Ground-state bootstrap of three planar rotors with gear-like coupling

The angles φⱼ have period 2π, and nⱼ = −i ∂/∂φⱼ has no cut-off. H = n₁² + n₂² + n₃² + V, with
  V = −cos(φ₁ + φ₂) − 6 cos 3φ₁ − cos(2φ₁ + φ₃) − 6 cos 3φ₂ − cos(2φ₂ + φ₃) − 6 cos 3φ₃.
Bound the ground energy E₀ on both sides.

Bounds are rounded outwards (lower ones down, upper ones up). Gaps and growth factors come from the printed numbers.

The ground state is invariant under (φ₁, φ₂, φ₃) → (−φ₁, −φ₂, −φ₃) and (φ₁, φ₂) → (φ₂, φ₁). For an angle θ, write i[H, θ] = 2κm with [θ, m] = i, and V′ = i[m, V]. The stationarity of m sin tθ is the recursion 2κt⟨m cos tθ m⟩ = ⟨V′ sin tθ⟩ − ½κt³⟨cos tθ⟩. For instance, at t = 1:
  θ = 3φ₁: κ = 9, m = (1/3)n₁, V′ = (sin(φ₁ + φ₂) + 18 sin 3φ₁ + 2 sin(2φ₁ + φ₃))/3
    ⟨m cos θ m⟩ = (18 + 2⟨cos(φ₁ − φ₃)⟩ − 27⟨cos 3φ₁⟩ + ⟨cos(2φ₁ − φ₂)⟩ − ⟨cos(4φ₁ + φ₂)⟩ − 18⟨cos 6φ₁⟩ − 2⟨cos(5φ₁ + φ₃)⟩)/108
  θ = 2φ₁ + φ₃: κ = 5, m = 0.4n₁ + 0.2n₃, V′ = 0.4 sin(φ₁ + φ₂) + 7.2 sin 3φ₁ + sin(2φ₁ + φ₃) + 0.2 sin(2φ₂ + φ₃) + 3.6 sin 3φ₃
    ⟨m cos θ m⟩ = 0.05 + 0.36⟨cos(φ₁ − φ₃)⟩ − 0.25⟨cos(2φ₁ + φ₃)⟩ + 0.02⟨cos(φ₁ − φ₂ + φ₃)⟩ + 0.18⟨cos(2φ₁ − 2φ₃)⟩ + 0.01⟨cos(2φ₁ − 2φ₂)⟩ − 0.02⟨cos(3φ₁ + φ₂ + φ₃)⟩ − 0.36⟨cos(5φ₁ + φ₃)⟩ − 0.05⟨cos(4φ₁ + 2φ₃)⟩ − 0.01⟨cos(2φ₁ + 2φ₂ + 2φ₃)⟩ − 0.18⟨cos(2φ₁ + 4φ₃)⟩

For a real periodic F, H is the local energy ε = (H exp F)/exp F plus a positive form in the operators ∂ⱼ − ∂ⱼF. Take
  F = 0.1 cos(φ₁ + φ₂) + 0.4 cos 3φ₁ + 0.1 cos(2φ₁ + φ₃) + 0.4 cos 3φ₂ + 0.1 cos(2φ₂ + φ₃) + 0.4 cos 3φ₃
  ∂₁F = −0.1 sin(φ₁ + φ₂) − 1.2 sin 3φ₁ − 0.2 sin(2φ₁ + φ₃)
  ∂₂F = −0.1 sin(φ₁ + φ₂) − 1.2 sin 3φ₂ − 0.2 sin(2φ₂ + φ₃)
  ∂₃F = −0.1 sin(2φ₁ + φ₃) − 0.1 sin(2φ₂ + φ₃) − 1.2 sin 3φ₃
  ε = −2.22 − 0.8 cos(φ₁ + φ₂) − 0.24 cos(φ₁ − φ₃) − 0.24 cos(φ₂ − φ₃) − 2.4 cos 3φ₁ − 0.5 cos(2φ₁ + φ₃) − 0.12 cos(2φ₁ − φ₂) − 0.02 cos(φ₁ − φ₂ + φ₃) − 0.02 cos(φ₁ − φ₂ − φ₃) − 0.12 cos(φ₁ − 2φ₂) − 2.4 cos 3φ₂ − 0.5 cos(2φ₂ + φ₃) − 2.4 cos 3φ₃ + 0.01 cos(2φ₁ + 2φ₂) − 0.12 cos(2φ₁ − 2φ₃) − 0.01 cos(2φ₁ − 2φ₂) − 0.12 cos(2φ₂ − 2φ₃) + 0.12 cos(4φ₁ + φ₂) + 0.02 cos(3φ₁ + φ₂ + φ₃) + 0.12 cos(φ₁ + 4φ₂) + 0.02 cos(φ₁ + 3φ₂ + φ₃) + 0.72 cos 6φ₁ + 0.24 cos(5φ₁ + φ₃) + 0.025 cos(4φ₁ + 2φ₃) + 0.01 cos(2φ₁ + 2φ₂ + 2φ₃) + 0.12 cos(2φ₁ + 4φ₃) + 0.72 cos 6φ₂ + 0.24 cos(5φ₂ + φ₃) + 0.025 cos(4φ₂ + 2φ₃) + 0.12 cos(2φ₂ + 4φ₃) + 0.72 cos 6φ₃
A sum of squares proves ε ≥ −9.7, so E₀ ≥ −9.7.

At level L, an operator O combines products of up to L of V's exponentials, and of up to L − 1 with one nⱼ. Every state has ⟨O†O⟩ ≥ 0, and the ground state is stationary and has ⟨O†[H, O]⟩ ≥ 0 too. The least and greatest ⟨H⟩ that they allow bound E₀, by exactly checked semidefinite duals. The gap is from the lower bound to the best trial energy, relative to the energy gained from V, −E₀ ≈ 6.75.

L | operators | lower, from ⟨O†O⟩ alone | lower | upper | gap | seconds
1 | 16 | −9.28 | −8.45 | none | 0.25 | 0.2
2 | 124 | −6.92 | −6.822 | −0.87 | 0.010 | 57

Trial states give E₀ ≤ −6.747 (a product state) and E₀ ≤ −6.754 (all |nⱼ| ≤ 13). With constraints left out at level 2:

restriction | lower | distance from the best trial energy grows by
no exponential multiplies an nⱼ | −7.14 | ×5.7
no product of two exponentials | −7.17 | ×6.1
no new operator uses 3φ₁ or 3φ₂ | −7.19 | ×6.4

The constraints bound other means too. The last two columns are uncertified.

mean of | certified at level 2, with ⟨H⟩ ≤ the trial energy | an optimum of ⟨O†O⟩ ≥ 0 at level 1 | product state
cos(φ₁ + φ₂) | [0.74, 0.89] | 0.86 | 0.87
cos(2φ₁ + φ₃) | [0.62, 0.74] | 0.72 | 0.72

The harmonic approximation min V + ½Σω, with min V ≈ −21 and ω ≈ 10.44, 10.77, 11.09, gives −4.85, which is provably too high.